BeB⁸⁺ at a bond length of 0.4: a lower bound from the local energy, built term by term

An electron moves around two fixed nuclei on the z axis: A, of charge 5, at z = −0.2, and B, of charge 4, at z = 0.2. The boron nucleus is A, not B. The electron's distances are a from A and b from B. E is the ground-state energy. In atomic units, without the constant Coulomb energy between A and B,
  H = −∇²/2 + V, with V = −5/a − 4/b.
A large variational calculation gives E ≈ −23.6986 (computed), and the continuum starts at 0. The task is to prove a lower bound without a basis set.

The configurations are |a − b| ≤ 0.4 ≤ a + b. Let c = (a² + b² − 0.16)/(2ab), the cosine of the angle between the directions to A and B. The lowest state is unique and has no nodes, so it is a function of a and b. With Δ = ∇²,
  |∇a|² = 1, |∇b|² = 1, ∇a·∇b = c, Δa = 2/a, Δb = 2/b.

The local energy of φ = exp(−S) is
  W = Hφ/φ = V + ΔS/2 − |∇S|²/2.
For any state ψ of this form, integration by parts gives ⟨ψ|H − W|ψ⟩ = ∫|∇ψ − ψ∇φ/φ|²/2 ≥ 0, so E ≥ inf W (Barta's inequality). Here S must be finite inside the region. It may have cusps, but no kink across a surface, which would add a delta function to W. W is concave in the coefficients of S, so optimizing them is a convex problem with one constraint for each configuration, and only a few constraints are active. Adding a multiple of f to S changes W at the rate Δf/2 − ∇S·∇f. It can raise the best bound by at most its coefficient times the sum of these rates, weighted by the active constraints' Lagrange multipliers. Limits are for ε → 0⁺. Where W diverges, the constraint is that its leading coefficient is not negative, and the rates are those of that coefficient. The rates use the printed coefficients. Multipliers and optimized values are only computed. The multipliers add up to 1, apart from those where W diverges, and negligible ones are left out. “Proved” means that W ≥ the bound, with its denominators cleared, was verified rigorously for all configurations by Bernstein subdivision. Proved bounds are rounded down, and the gaps and their percentages come from the bounds and E as printed.

Start with S = αa + βb, for which
  W = (α − 5)/a + (β − 4)/b − α²/2 − β²/2 − αβc.
With β = 4 and α = 5, E ≥ −40.5 is proved, which leaves a gap of 17 to the computed E.
At the optimum, the active constraints are:
  (1) a = 0.2, b = 0.6 (on the axis, on the side of A): W = −α²/2 − αβ − β²/2 + 5α + 5β/3 − 95/3, multiplier 1
  (2) a = 0.4 + ε, b = ε (at B): εW → β − 4, multiplier 7.3
  (3) a = ε, b = 0.4 + ε (at A): εW → α − 5, multiplier 4
Constraint (1) lies on a = b − 0.4, where
  W = (β − 4)/b − (α + β)²/2 + 5(α − 5)/(5b − 2).

Each new term comes from a scan of simple ones, with constants sized from the variational wave function. Every candidate in turn is added, with all the coefficients roughly optimized, and one is picked by how much of the gap it closes, with a penalty for a long Δf. The other candidates shown are sampled afterwards, favouring those that gain, but leaving out any that beat it or nearly tie. Pairs of the candidates shown are tried too, though some may be skipped. A pair is kept only if it looks clearly better than those tried that include the term picked and have no tiny coefficient. The search also tries dropping a term that it added earlier, or changing any constant in it. These tries are reported only when they are adopted.

Round 1. About 15 candidates are tried for a term γf, including these:
  f = ln(0.2 + (a − b)²), Δf = 4(a − b)/(a(0.2 + (a − b)²)) − 4(a − b)/(b(0.2 + (a − b)²)) + 4(1 − c)/(0.2 + (a − b)²) + 8(a − b)²(c − 1)/(0.2 + (a − b)²)².
  f = a²/(1 + a), Δf = 6/(1 + a) − 6a/(1 + a)² + 2a²/(1 + a)³.
  f = ln(a + b), Δf = 2/(a(a + b)) + 2/(b(a + b)) − 2(1 + c)/(a + b)².
One more from the sample is left out, because its weighted sum of rates is unreliable.
With all the coefficients optimized again:
  f | rates at (1), (2), (3) | weighted sum | best γ | bound
  ln(0.2 + (a − b)²) | −7.4, −2.2, −2.2 | −32 | −0.59 | −25.6
  a²/(1 + a) | −0.64, 0, 0 | −0.64 | no gain (meaning under about 1% of what is left to gain)
  ln(a + b) | −17, 2.5, 2.5 | 11 | no gain
Keep ln(0.2 + (a − b)²), so that S = αa + βb + γ ln(0.2 + (a − b)²).
With γ = −0.59, β = 2.8 and α = 3.8, E ≥ −25.7 is proved, which leaves a gap of 2.0.
At the optimum, the active constraints are:
  (1) a = 0.273, b = 0.307 (on the side of A): multiplier 0.67
  (2) a = 0.09, b = 0.49 (on the axis, on the side of A): multiplier 0.2
  (3) a = 0.49, b = 0.09 (on the axis, on the side of B): multiplier 0.13
Constraint (3) lies on a = 0.4 + b, where
  W = (9β − 20γ − 36)/(9b) − (α + β)²/2 + 5(9α + 20γ − 45)/(9(2 + 5b)).

Round 2. About 14 candidates are tried for a term δf, including these:
  f = ab/(0.05 + ab), Δf = −4(4 − 75a² − 80ab − 75b² + 500a³b + 500ab³)/(5ab(1 + 20ab)³).
  f = (a − b)⁶, Δf = 12(a − b)⁵/a − 12(a − b)⁵/b + 60(1 − c)(a − b)⁴.
  f = ab/(0.3 + ab), Δf = −6(12 − 225a² − 40ab − 225b² + 250a³b + 250ab³)/(5ab(3 + 10ab)³).
  f = ln(0.05 + (a − b)²), Δf = 4(a − b)/(a(0.05 + (a − b)²)) − 4(a − b)/(b(0.05 + (a − b)²)) + 4(1 − c)/(0.05 + (a − b)²) + 8(a − b)²(c − 1)/(0.05 + (a − b)²)².
With all the coefficients optimized again:
  f | rates at (1), (2), (3) | weighted sum | best δ | bound
  ab/(0.05 + ab) | −3.6, −4.4, −4.4 | −3.9 | −0.014 | −25.61
  (a − b)⁶ | 0.000038, −0.56, −0.56 | −0.18 | −8.3 | −24.74
  ab/(0.3 + ab) | −0.88, 4.6, 4.6 | 0.93 | 0.29 | −25.49
  ln(0.05 + (a − b)²) | 37, −35, −35 | 13 | 0.085 | −25.07
Keep (a − b)⁶, so that S = αa + βb + γ ln(0.2 + (a − b)²) + δ(a − b)⁶.
With δ = −8, γ = −0.49, β = 2.6 and α = 3.74, E ≥ −24.77 is proved, which leaves a gap of 1.1.
At the optimum, the active constraints are:
  (1) a = 0.276, b = 0.311 (on the side of A): multiplier 0.51
  (2) a = 0.126, b = 0.461 (on the side of A): multiplier 0.34
  (3) a = 0.475, b = 0.111 (on the side of B): multiplier 0.15

Round 3. Try other constants in the term ln(0.2 + (a − b)²), written as ln((a − b)² + k):
  k = 0.03: −27.01
  k = 0.1: −25.31
  k = 0.5: −24.48
  k = 1: −24.62
Keep k = 0.5, so that S = αa + βb + γ ln(0.5 + (a − b)²) + δ(a − b)⁶.
With δ = −3, γ = −1.1, β = 2.6 and α = 3.74, E ≥ −24.52 is proved, which leaves a gap of 0.82.
At the optimum, the active constraints are:
  (1) a = 0.154, b = 0.434 (on the side of A): multiplier 0.47
  (2) a = 0.224, b = 0.367 (on the side of A): multiplier 0.42
  (3) a = 0.494, b = 0.1 (on the side of B): multiplier 0.11

Round 4. About 13 candidates are tried for a term ηf, including these:
  f = ln(0.1 + a²), Δf = 6/(0.1 + a²) − 4a²/(0.1 + a²)².
  f = ln(0.02 + (a − b)²), Δf = 4(a − b)/(a(0.02 + (a − b)²)) − 4(a − b)/(b(0.02 + (a − b)²)) + 4(1 − c)/(0.02 + (a − b)²) + 8(a − b)²(c − 1)/(0.02 + (a − b)²)².
  f = ln(a + b).
  f = ln(0.3 + a²), Δf = 6/(0.3 + a²) − 4a²/(0.3 + a²)².
With all the coefficients optimized again:
  f | rates at (1), (2), (3) | weighted sum | best η | bound
  ln(0.1 + a²) | 7.7, 1.7, −13 | 2.9 | 0.057 | −24.36
  ln(0.02 + (a − b)²) | −20, 1.3, −36 | −13 | −0.0014 | −24.47
  ln(a + b) | −4.0, −3.5, −6.1 | −4.0 | −0.10 | −24.12
  ln(0.3 + a²) | 3.7, 1.8, −7.3 | 1.7 | 0.14 | −24.33
Keep ln(a + b), so that S = αa + βb + γ ln(0.5 + (a − b)²) + δ(a − b)⁶ + η ln(a + b).
With η = −0.1, δ = −3, γ = −1.09, β = 2.75 and α = 3.9, E ≥ −24.13 is proved, which leaves a gap of 0.43.
At the optimum, the active constraints are:
  (1) a = 0.205, b = 0.485 (on the side of A): multiplier 0.737
  (2) a = 0.13, b = 0.27 (between A and B, on the side of A): multiplier 0.15
  (3) a = 0.277, b = 0.414 (on the side of A): multiplier 0.11
  (4) a = 0.397, b = 0.003 (between A and B, on the side of B): multiplier 0.003
Constraint (2) lies on a = 0.2 + 0.5ℓ, b = 0.2 − 0.5ℓ for some ℓ, where
  W = 60δℓ⁴ + 4γ/(0.5 + ℓ²) + 20γℓ/((0.5 + ℓ²)(2 + 5ℓ)) − 20γℓ/((0.5 + ℓ²)(2 − 5ℓ)) − 8γℓ²/(0.5 + ℓ²)² + 5(2α + 5η − 10)/(2 + 5ℓ) + 60δℓ⁵/(2 + 5ℓ) + 5(2β + 5η − 8)/(2 − 5ℓ) − 60δℓ⁵/(2 − 5ℓ) − (α − β + 12δℓ⁵ + 4γℓ/(0.5 + ℓ²))²/2.

Round 5. About 12 candidates are tried for a term ζf, including these:
  f = ln(0.02 + (a − b)²).
  f = ab/(0.3 + ab).
  f = (a − b)⁵, Δf = 10(a − b)⁴/a − 10(a − b)⁴/b + 40(1 − c)(a − b)³.
  f = a²/(1 + a).
With all the coefficients optimized again:
  f | rates at (1), (2), (3), (4) | weighted sum | best ζ | bound
  ln(0.02 + (a − b)²) | −13, 5.7, 2.6, −1500 | −13 | −0.0012 | −24.11
  ab/(0.3 + ab) | −2.4, 3.1, −2.4, 430 | −0.28 | no gain
  (a − b)⁵ | −0.14, −0.11, −0.032, −37 | −0.23 | −1.2 | −24.00
  a²/(1 + a) | 0.30, 1.9, −0.10, 2.5 | 0.50 | no gain
Keep (a − b)⁵, so that S = αa + βb + γ ln(0.5 + (a − b)²) + δ(a − b)⁶ + η ln(a + b) + ζ(a − b)⁵.
With ζ = −1.2, η = −0.1, δ = −4, γ = −1.06, β = 2.707 and α = 3.92, E ≥ −24.01 is proved, which leaves a gap of 0.31.
The search went further, but those steps are left out, as each gained little or was not proved.

In all, S = 3.92a + 2.707b − 1.06 ln(0.5 + (a − b)²) − 4(a − b)⁶ − 0.1 ln(a + b) − 1.2(a − b)⁵
gives E ≥ −24.01. The gap is 1.9% of the first one, and 1.3% of the binding energy. Optimized, all the terms give −24.00, and leaving out one that was added earlier would give:
  without ln(0.5 + (a − b)²): −30.2
  without (a − b)⁶: −24.31
  without ln(a + b): −24.36